Two strictly correlated electrons in a spherical harmonic dot

In continuous three-dimensional space, two electrons have the angle-averaged density ρ of oscillator orbitals of unit length. By radial nodes and angular momentum, the occupations are 1 in (0, 0) and 1 in (0, 1). Pairs at distance d repel with w = 1/d. V is the least mean repulsion of any plan, a joint distribution of the two positions with density ρ.

Bounds on the repulsion are rounded outwards (lower ones down, upper ones up). Percentages come from the printed numbers, and the most that a wavefunction can save is rounded up.

The distance is at most r₁ + r₂, with equality on opposite sides of the centre. Its mean is therefore at most ∫rρ ≈ 1·1.128 + 1·1.505 = 2.633, and as w is falling and convex, V ≥ w(∫rρ) ≥ 0.379. Placing the second electron at −r₁ gives V ≤ ∫ρ/(4r) ≤ 0.471. Convexity also makes it best to match small radii with large ones, since swapping partners brings two distances closer together whenever one pair has both larger radii. With N(r) the mean number within r, the optimal plan has N(r₁) = t and N(r₂) = 2 − t, for t uniform in (0, 1). The two radii meet at r = 1.29.

To bound its energy, cut t into K equal slices. Since w is convex, a pair's mean repulsion in a slice is at least w at its mean distance (Jensen), and at most the chord of w there, drawn across all distances that the positions' ranges allow (w at the least, if they are unbounded). For K = 5, with the chords from unrounded radii:
t | inner radius | outer radius | mean distance | repulsion ≥ | ≤
0 to 0.2 | 0 to 0.666 | 2.00 to ∞ | 0.493 + 2.29 | 0.359 | 0.500
0.2 to 0.4 | 0.666 to 0.862 | 1.75 to 2.00 | 0.7697 + 1.867 | 0.379 | 0.383
0.4 to 0.6 | 0.862 to 1.02 | 1.57 to 1.75 | 0.941 + 1.66 | 0.384 | 0.387
0.6 to 0.8 | 1.02 to 1.15 | 1.42 to 1.57 | 1.085 + 1.495 | 0.387 | 0.389
0.8 to 1 | 1.15 to 1.29 | 1.29 to 1.42 | 1.219 + 1.353 | 0.388 | 0.390

Averaging over the slices, with the last upper bound standing for V in gap/V:
K | V ≥ | V ≤ | gap/V | time
1 | 0.379 | 0.778 | 105% | <0.01 s
2 | 0.379 | 0.500 | 32% | <0.01 s
5 | 0.3794 | 0.4098 | 8.0% | 0.01 s
20 | 0.3802 | 0.3842 | 1.1% | 0.04 s
100 | 0.38023 | 0.38069 | 0.12% | 0.2 s
500 | 0.380244 | 0.380299 | 0.014% | 0.8 s

The dual certificate is the Kantorovich potential u, with u′(r) = w′(r + f), where f is the partner's radius, and u(∞) = 0. Then u(r₁) + u(r₂) − w(d) is greatest on the plan, where it equals 0.724, so V = ∫ρu − 0.724. Uncertified values:
r | N(r) | f | w(r + f) | u(r) | u(f)
0.24 | 0.010 | 2.775 | 0.332 | 0.702 | 0.353
0.41 | 0.050 | 2.41 | 0.355 | 0.682 | 0.396
0.6 | 0.150 | 2.097 | 0.371 | 0.657 | 0.437
0.77 | 0.297 | 1.86 | 0.380 | 0.633 | 0.470
0.9 | 0.446 | 1.704 | 0.384 | 0.614 | 0.493
1 | 0.578 | 1.59 | 0.386 | 0.599 | 0.511
1.1 | 0.722 | 1.48 | 0.388 | 0.584 | 0.527
1.2 | 0.871 | 1.37 | 0.389 | 0.569 | 0.543
1.3 | 1.022 | 1.27 | 0.389 | 0.554 | 0.558
1.5 | 1.308 | 1.08 | 0.388 | 0.524 | 0.587
1.7 | 1.549 | 0.904 | 0.384 | 0.494 | 0.614
2.1 | 1.852 | 0.598 | 0.371 | 0.437 | 0.657

Two independent electrons with this density would repel by half the Hartree energy, 0.6815. Keeping one inside r = 1.29 and one outside, at random angles, gives the outer one's ⟨1/r⟩ = 0.5984, which gains 28% of the possible saving. No wavefunction with this density can save more than 44.3% of the 0.6815.